The mixture A₅B in a two-dimensional trap, with Gaussian forces

Five bosons A of mass 1 and one particle B of mass 6 move in ℝ², each with p²/2m + ½mx² (ħ = ω = 1). A pair at distance r has V = exp(−r²) for AA and V = −3 exp(−r²) for AB. E is the ground-state energy.

Bounds, including those on the pairs' levels, are rounded outwards (lower ones down, upper ones up). The gap and percentages come from the printed numbers.

The total mass is 5 + 6 = 11. Post's identity makes H − 1 a sum of pair terms ½wp² + ½kr² + V, with k = mm′/11 and w = (m + m′)²/(11mm′). Bazley's projection certifies their levels.
pair | number | k | w | √(wk) | first order | level ≥
AA | 10 | 1/11 | 4/11 | 0.1818 | 0.1818 + 0.3333 | 0.3717
AB | 5 | 6/11 | 49/66 | 0.6364 | 0.6364 − 1.3846 | −1.1325
So E ≥ 1 + 10 × 0.3717 − 5 × 1.1325 = −0.9455.

The internal kinetic energy of A₅ can be reshared, since any normalized mix of pᵢ − P/N, pⱼ − P′/N′ and two species' relative momentum is conjugate to r, with P and P′ their total momenta. A share s from N bosons of total mass M gives like pairs w = 4s/M, and n unlike pairs √w = Σ√(s(N − 1)²/Mn) + √((M + M′)²/11MM′n). A gives 0.14 (was 5/11) to AA and 0.86 (was 6/11) to AB (0.19 s to optimize).
pair | w, rounded down | √(wk) | first order | level ≥
AA | 0.14 × 4/5 ≥ 0.11200 | 0.1009 | 0.1009 + 0.4739 | 0.2988
AB | [√(0.86 × 16/25) + √(11/150)]² ≥ 1.0255 | 0.7479 | 0.7479 − 1.2652 | −0.8707
Now E ≥ 1 + 10 × 0.2988 − 5 × 0.8707 = −0.3655.

From above take exp(−½Σar²), with a = 0.011 for AA and 1.1 for AB. A pair has ⟨r²⟩ = R and ⟨exp(−r²)⟩ = (1 + R)^(−1), where R is its resistance in a network of conductances a. Modes within A have stiffness 5 × 0.011 + 1 × 1.1 = 1.155. Energies are rounded up.
pair | R | (1/2)a(1/m + 1/m′) | (1/2)kR | ⟨V⟩ | all such pairs
AA | 2/1.155 ≈ 1.732 | 0.0110 | 0.0788 | 0.3661 | 4.5590
AB | (4/5)/1.155 + 1/5.500 ≈ 0.8745 | 0.6417 | 0.2385 | −1.6004 | −3.6010
With the centre of mass, E ≤ 1.9580.

So −0.3655 ≤ E ≤ 1.9580. The gap 2.3235 is 20% of the trial state's Σ|⟨V⟩| = 11.7, and resharing closed 20% of Post's. Gaussians of the unrounded widths overshoot the reshared levels by totals of 1.7844 for AA and 0.4758 for AB, leaving 0.0633 for the trial state's extra kinetic energy and rounding. Attraction wins, as E is below the free 6. Without the trap this state has internal energy −1.022 or less, so some of the atoms bind by themselves.

Changing only AB gives:
V for AB | A's share to AB | Post | reshared | upper
3 exp(−r²) | 0.5 | 12.271 | 12.274 | 13.691
−1.5 exp(−r²) | 0.78 | 3.876 | 4.104 | 5.687
−6 exp(−r²) | 0.926 | −11.823 | −10.492 | −7.056